A particle in a polyomino of 22 squares

· · · · · A ·
B C · · · D ·
E F G H I J K
· L M N O P ·
· Q R · S · ·
T U V · · · ·

A to V are unit squares. Bound the lowest eigenvalue λ of the continuum −∇² in the lettered region, with ψ = 0 on its walls. Which shared edges matter most to the lower bound?

Bounds are rounded outwards (lower ones down, upper ones up). Gaps and losses come from the printed bounds.

Enlarging the region lowers λ, so the enclosing 7×6 box gives λ ≥ π²(1/49 + 1/36) ≥ 0.4755. Rounding it into a disc of the same area 22 also lowers it (Faber–Krahn), so λ ≥ 2.4048²π/22 ≥ 0.8258. Along a wall-to-wall chord of length ℓ, the kinetic energy is at least π²/ℓ² per unit probability. Summed over the axis-parallel chords through a point, 1/ℓ² is 1/49 + 1/25 = 74/1225 in F; 1/25 + 1/25 = 2/25 in L; 1/49 + 1/16 = 65/784 in G and J; 1/25 + 1/16 = 41/400 in M and P; 1/49 + 1/9 = 58/441 in I; 1/25 + 1/9 = 34/225 in O and U; and no less in A, B, C, D, E, H, K, N, Q, R, S, T and V. So λ ≥ 74π²/1225 ≥ 0.5962.

The inscribed 5×2 rectangle FGHIJLMNOP gives λ ≤ 29π²/100 ≤ 2.863. A better trial state mixes the normalized ground states of three rectangles, each extended by zero: u₁ on FGHIJLMNOP (5×2, level 2.863), u₂ on FGLMQRUV (2×4, level 3.085) and u₃ on BCEF (2×2, level 4.935). Where they overlap, (∫uᵢuⱼ, ∫∇uᵢ·∇uⱼ) is (0.273, 0.277) for u₁u₂; (0.0286, −0.185) for u₁u₃; (0.0395, −0.250) for u₂u₃. These are rounded to the safe side, and ψ = 5u₁ + 4u₂ + u₃ has ∫ψ² ≥ 53.522 and ∫|∇ψ|² ≤ 133.1, so λ ≤ 2.487.

Hersch's method gives each shared edge its own number p, and adds p∫ψ² over that edge to the energy on one side and −p∫ψ² on the other, which changes nothing in total. Each square then separates into intervals with these Robin coefficients at their ends (∞ at walls), and λ is at least the lowest square's level. The table gives each interval's two coefficients and its ground state, with rounded constants and coordinates measured within the square, and adds up the exact levels, each rounded down.

square | x ends: ground state | y ends: ground state | level ≥
A | (∞, ∞): sin(πx) | (−2.8, ∞): sinh(2.78(1−y)) | 9.869 − 7.720 = 2.149
B | (∞, −0.6): sin(1.05x) | (−0.6, ∞): sin(1.05(1−y)) | 1.108 + 1.108 = 2.216
C | (0.6, ∞): sin(1.88(1−x)) | (−1.4, ∞): sinh(1.14(1−y)) | 3.533 − 1.301 = 2.232
D | (∞, ∞): sin(πx) | (−2.8, 2.8): exp(−2.8y) | 9.869 − 7.840 = 2.029
E | (∞, −1.4): sinh(1.14x) | (∞, 0.6): sin(1.88y) | −1.301 + 3.533 = 2.232
F | (1.4, 0): cos(0.967(1−x)) | (0.1, 1.4): cos(1.03y − 0.097) | 0.934 + 1.065 = 1.999
G | (0, 0.2): cos(0.433x) | (−0.3, ∞): sin(1.35(1−y)) | 0.187 + 1.829 = 2.016
H | (−0.2, 0.5): cos(0.426x + 0.44) | (−0.3, ∞): sin(1.35(1−y)) | 0.181 + 1.829 = 2.010
I | (−0.5, 0.5): exp(−0.5x) | (−0.1, ∞): sin(1.50(1−y)) | −0.250 + 2.263 = 2.013
J | (−0.5, 2.8): sin(0.708(1−x) + 0.25) | (0.1, 2.8): sin(1.24(1−y) + 0.42) | 0.501 + 1.527 = 2.028
K | (−2.8, ∞): sinh(2.78(1−x)) | (∞, ∞): sin(πy) | −7.720 + 9.869 = 2.149
L | (∞, −0.3): sin(1.35x) | (0.4, −0.1): cos(0.486y − 0.69) | 1.829 + 0.236 = 2.065
M | (0.3, 0.8): cos(0.981x − 0.30) | (0.9, 0.3): cos(1.01y − 0.73) | 0.962 + 1.027 = 1.989
N | (−0.8, 0.2): cosh(0.968(1−x) + 0.21) | (∞, 0.3): sin(1.74y) | −0.937 + 3.032 = 2.095
O | (−0.2, 1): cos(0.686x + 0.28) | (2.8, 0.1): sin(1.24y + 0.42) | 0.470 + 1.527 = 1.997
P | (−1, ∞): (1−x) | (∞, −0.1): sin(1.50y) | 2.263
Q | (∞, −0.2): sin(1.43x) | (0.8, −0.4): sin(0.266y + 0.32) | 2.050 + 0.070 = 2.120
R | (0.2, ∞): sin(1.69(1−x)) | (1, −0.9): sinh(0.881y + 1.4) | 2.851 − 0.776 = 2.075
S | (∞, ∞): sin(πx) | (∞, −2.8): sinh(2.78y) | 9.869 − 7.720 = 2.149
T | (∞, −2.8): sinh(2.78x) | (∞, ∞): sin(πy) | −7.720 + 9.869 = 2.149
U | (2.8, 0.1): sin(1.24x + 0.42) | (∞, −0.8): sin(0.759y) | 1.527 + 0.576 = 2.103
V | (−0.1, ∞): sin(1.50(1−x)) | (∞, −1): y | 2.263

Hence λ ≥ 1.989, set by M. Subdividing tightens this. Each row below uses the optimal p on its grid for the lower bound, and Rayleigh–Ritz with piecewise biquadratic functions for the upper one. Graded parts grow as 1:3:5:… from both ends.

parts per side | numbers p | functions | lower | upper | gap/upper | time
1 | 28 | 57 | 2.041 | 2.275 | 10% | 9 ms
2 equal | 144 | 289 | 2.132 | 2.250 | 5.2% | 20 ms
4 equal | 640 | 1281 | 2.187 | 2.241 | 2.4% | 60 ms
8 equal | 2688 | 5377 | 2.214 | 2.237 | 1.0% | 0.3 s
8 graded | 2688 | 5377 | 2.222 | 2.235 | 0.58% | 0.2 s
16 graded | 11008 | 22017 | 2.2310 | 2.2345 | 0.16% | 1.2 s

The certificate's 1.989 closes 83% of the gap between Faber–Krahn's 0.8258 and the upper bound 2.2345.

The undivided squares give 2.041 with optimal p. Here one edge at a time is held at p = 0, a plain Neumann cut, and the others are re-optimized.

edge | size of its best p | λ ≥ | loss
M–R | 0.97 | 1.845 | 0.196
M–N | 0.79 | 1.873 | 0.168
O–S | 2.82 | 1.904 | 0.137
C–F | 1.47 | 1.924 | 0.117
E–F | 1.47 | 1.925 | 0.116
L–M | 0.33 | 1.998 | 0.043
G–M | 0.29 | 2.006 | 0.035
O–P | 1.09 | 2.006 | 0.035
D–J | 2.80 | 2.014 | 0.027
R–V | 1.06 | 2.015 | 0.026
Q–U | 0.83 | 2.017 | 0.024
T–U or J–K | 2.82 | 2.021 | 0.020
H–N | 0.28 | 2.022 | 0.019
H–I | 0.53 | 2.023 | 0.018

No other edge costs more than the last row. The largest p, 2.82 at A–D (tied with three others), isn't the most needed: its two squares hold <0.1% of the best trial state, and those of M–R hold 31%.